Temple's bound with a proved gap for the dication of o-divinylbenzene in the Hubbard model

The neutral parent is C₁₀H₁₀, with the SMILES C=Cc1ccccc1C=C. Its 10 carbons, numbered in that order, have one π orbital each, and the 10 bonds are 1–2–…–10 and 3–8. The Hamiltonian is H = −t Σ hᵢⱼ + U Σ nᵢ↑nᵢ↓, where hᵢⱼ = Σσ (c†ᵢσ cⱼσ + h.c.) hops along a bond. Here t = 1 and U = 1, so energies are in units of t.

With eight π electrons and total spin 1, this finite lattice model has 20,790 multiplets, with energies E₀ ≤ E₁ ≤ …. We bound E₀ from both sides, using only products of the Hamiltonian with vectors.

Bounds are rounded outwards: lower ones (including Temple's ρ) down, and upper ones (the mean energies) up. Differences and percentages come from the printed numbers.

Temple's inequality says that a state with mean energy m and variance σ² gives E₀ ≥ m − σ²/(ρ − m), provided that m < ρ ≤ E₁. It follows from ⟨(H − E₀)(H − ρ)⟩ ≥ 0. A Ritz value for E₁ is an upper bound, so it can't serve as ρ. But the repulsion is positive, so no level Eⱼ falls as U grows, and at U = 0 all are known. The Hückel levels are ±2.2470, ±1.4142 (twice), ±0.8019 and ±0.5550. Listing their occupations from the lowest up, the free triplets begin:

level | occupations | energy
E₀ | 22211 | −11.5077
E₁–E₂ | 22121, 21221 | −10.8954
E₃–E₄ | 22112, 21212 | −10.6485
E₅ | 222101 | −10.3977
E₆–E₇ | 2221001, 222011 | −10.1508
E₈ | 12221 | −10.0626
E₉ | 21122 | −10.0362
E₁₀ | 2220101 | −9.9039
E₁₁ | 12212 | −9.8157
E₁₂–E₁₃ | 221201, 212201 | −9.7854
E₁₄–E₂₃ | 22210001, 222100001, 2212001, … | −9.5385
E₂₄–E₃₃ | 22201001, 222010001, 2211101, … | −9.2916

The free E₁ gives ρ = −10.896, but at U = 1 the best trial state has m = −10.144677, which is above it. So start from E₂₄ ≥ −9.292 and raise U in steps, with the start and the steps planned from the numerical low spectrum up to the final U. Eⱼ ≥ x means that at most j levels lie below x, so finding i of them in a window under x leaves at most j − i below the window, there and at all larger U. Residuals verify each value to 10⁻⁴ (0.6 s in all, without the planning).

U | known | eigenvalues found below that | conclusion
0.1 | E₂₄ ≥ −9.292 | −9.3563, −9.3578, −9.3840, −9.3884, −9.3894, −9.3896, −9.3915, −9.3916, −9.3923, −9.3965 | E₁₄ ≥ −9.397
0.25 | E₁₄ ≥ −9.397 | −9.4243, −9.4245, −9.4527, −9.5388, −9.6722, −9.7002, −9.7867, −9.7871 | E₆ ≥ −9.788
0.4 | E₆ ≥ −9.788 | −9.8230 | E₅ ≥ −9.824
0.55 | E₅ ≥ −9.824 | −9.8712, −9.87193 | E₃ ≥ −9.873
0.7 | E₃ ≥ −9.873 | −9.9150, −9.9204 | E₁ ≥ −9.921

So ρ = −9.921 is valid at U = 1, whereas such a chain from E₁₁ or E₁₄ is estimated to end near −10.19 or −10.05. The trial states are Lanczos vectors grown from the free ground triplet, which has Σ⟨nᵢ↑nᵢ↓⟩ = 2×0.0785 + 4×0.1786 + 2×0.1874 + 2×0.1270 = 1.5002, and so m ≈ −11.5077 + 1×1.5002. The tridiagonal matrix begins with −10.01, −4.60, −3.22, −1.32, −1.24 on its diagonal and 0.82, 1.85, 3.39, 4.08 beside it. Lehmann's bound is Temple's for the vector of the same Krylov space that makes it highest. Widths are shares of the 0.138 that m gains in all.

Lanczos steps | m ≥ E₀ | σ² | ρ − m | Temple | width | Lehmann | width
0 | −10.007 | 0.667 | 0.086 | −17.8 | 5647% | −17.8 | 5647%
1 | −10.128 | 0.0733 | 0.207 | −10.49 | 262% | −10.45 | 233%
2 | −10.1398 | 0.0209 | 0.2188 | −10.236 | 70% | −10.213 | 53%
3 | −10.1428 | 0.00706 | 0.2218 | −10.175 | 23% | −10.165 | 16%
4 | −10.1439 | 0.00359 | 0.2229 | −10.161 | 12% | −10.1530 | 6.6%
6 | −10.14455 | 0.000526 | 0.22355 | −10.1470 | 1.8% | −10.1460 | 1.1%
8 | −10.144648 | 0.000107 | 0.223648 | −10.14513 | 0.35% | −10.14491 | 0.19%
10 | −10.144671 | 0.000026 | 0.223671 | −10.14479 | 0.086% | −10.144728 | 0.041%
12 | −10.144677 | 0.000010 | 0.223677 | −10.144722 | 0.033% | −10.144694 | 0.012%

Taking E₀ ≈ −10.144677, after one step the upper bound is off by 0.017 and Temple's by 0.35. The inequality allows the admixed states to sit at ρ, 0.224 above E₀, while their typical excitation energy σ²/(m − E₀) is 0.0733/0.017 ≈ 4.3. The numerical E₁ ≈ −9.548 in place of ρ would narrow Temple's last bracket by a factor of 2.67. Temple's last bound is −10.144722, and Lehmann's best gives −10.144694 ≤ E₀ ≤ −10.144677. This triplet is nondegenerate, with the next at least 0.223677 higher.